A ring of 19 squares around 1/3 of a flux quantum

· · · · A · ·
· B C D E F ·
G H I J ○ K L
M N O P Q R S

A flux f = 1/3 threads the hole ○, and the lettered unit squares are field-free, with Neumann walls. Bound the lowest eigenvalue λ₁ of the continuum magnetic Laplacian.

Bounds, including those on the difference between two levels, are rounded outwards (lower ones down, upper ones up). Gaps and that difference come from the printed bounds.

For an upper bound, let ψ have constant modulus, and let its phase change only across the strips from the hole to the outside: Q of length 1; AE and KL of length 2; GHIJ of length 4. They add like resistors, to Σ1/length = 9/4, so λ₁ ≤ (2π/3)²/(19×9/4) ≤ 0.103.

From below, split ψ into its means on the squares and a remainder, which costs at least π². That gives 1/λ₁ ≤ 1/a + 1/π², where a is the lowest level of the squares' graph Laplacian, with the phase 2π/3 on PQ. Less 0.0293, that matrix has these Gaussian pivots:

square | neighbours | diagonal | pivot
A | E | 0.9707 | 0.971
B | C H | 1.9707 | 1.971
C | B D I | 2.9707 | 2.463
D | C E J | 2.9707 | 2.565
E | A D F | 2.9707 | 1.551
F | E K | 1.9707 | 1.326
G | H M | 1.9707 | 1.971
H | B G I N | 3.9707 | 2.829
I | C H J O | 3.9707 | 2.923
J | D I P | 2.9707 | 1.882
K | F L R | 2.9707 | 2.184
L | K S | 1.9707 | 1.513
M | G N | 1.9707 | 1.347
N | H M O | 2.9707 | 1.400
O | I N P | 2.9707 | 1.303
P | J O Q | 2.9707 | 0.869
Q | P R | 1.9707 | 0.820
R | K Q S | 2.9707 | 1.311
S | L R | 1.9707 | 0.0029

All 19 are positive, so a > 0.0293 and λ₁ ≥ 0.0292. On Crouzeix–Raviart triangles of diameter h:

h | edges | Liu's bound | linear Ritz | gap/Ritz | time
1 | 127 | 0.0324 | 0.0427 | 24% | 20 ms
1/2 | 482 | 0.0351 | 0.0393 | 11% | 30 ms
1/4 | 1876 | 0.0363 | 0.0380 | 4.5% | 70 ms
1/8 | 7400 | 0.03679 | 0.03746 | 1.8% | 0.3 s

Given Liu's bound on a higher level, Lehmann–Goerisch with quartic elements encloses two.

f | graph bound | given | λ₁ | λ₂ | strips' bound
1/10 | 0.00293 | λ₃ ≥ 0.528 | 0.003773 to 0.003775 | 0.1951 to 0.1952 | 4π²/4275 ≤ 0.00924
1/5 | 0.0113 | λ₃ ≥ 0.516 | 0.01464 to 0.01465 | 0.1830 to 0.1831 | 16π²/4275 ≤ 0.0370
3/10 | 0.0243 | λ₃ ≥ 0.502 | 0.03101 to 0.03102 | 0.1647 to 0.1648 | 4π²/475 ≤ 0.0832
1/3 | 0.0292 | λ₃ ≥ 0.499 | 0.03712 to 0.03713 | 0.1579 to 0.1580 | 16π²/1539 ≤ 0.103
2/5 | 0.0387 | λ₃ ≥ 0.493 | 0.04887 to 0.04888 | 0.1451 to 0.1452 | 64π²/4275 ≤ 0.148
9/20 | 0.0443 | λ₃ ≥ 0.49 | 0.05551 to 0.05553 | 0.1379 to 0.1380 | 9π²/475 ≤ 0.188
1/2 | 0.0464 | λ₃ ≥ 0.489 | 0.05810 to 0.05811 | 0.1351 to 0.1352 | 4π²/171 ≤ 0.231

At f = 1/2 they avoid crossing by 0.0769 to 0.0771, and the lower quartic state has these probabilities, in percent and uncertified:

   ·    ·    ·    ·  2.8    ·    ·
   ·  9.4  7.8  5.4  2.6  0.8    ·
10.9  9.8  7.9  5.8    ○  0.1 <0.1
11.1  9.9  7.9  5.2  2.1  0.4  0.1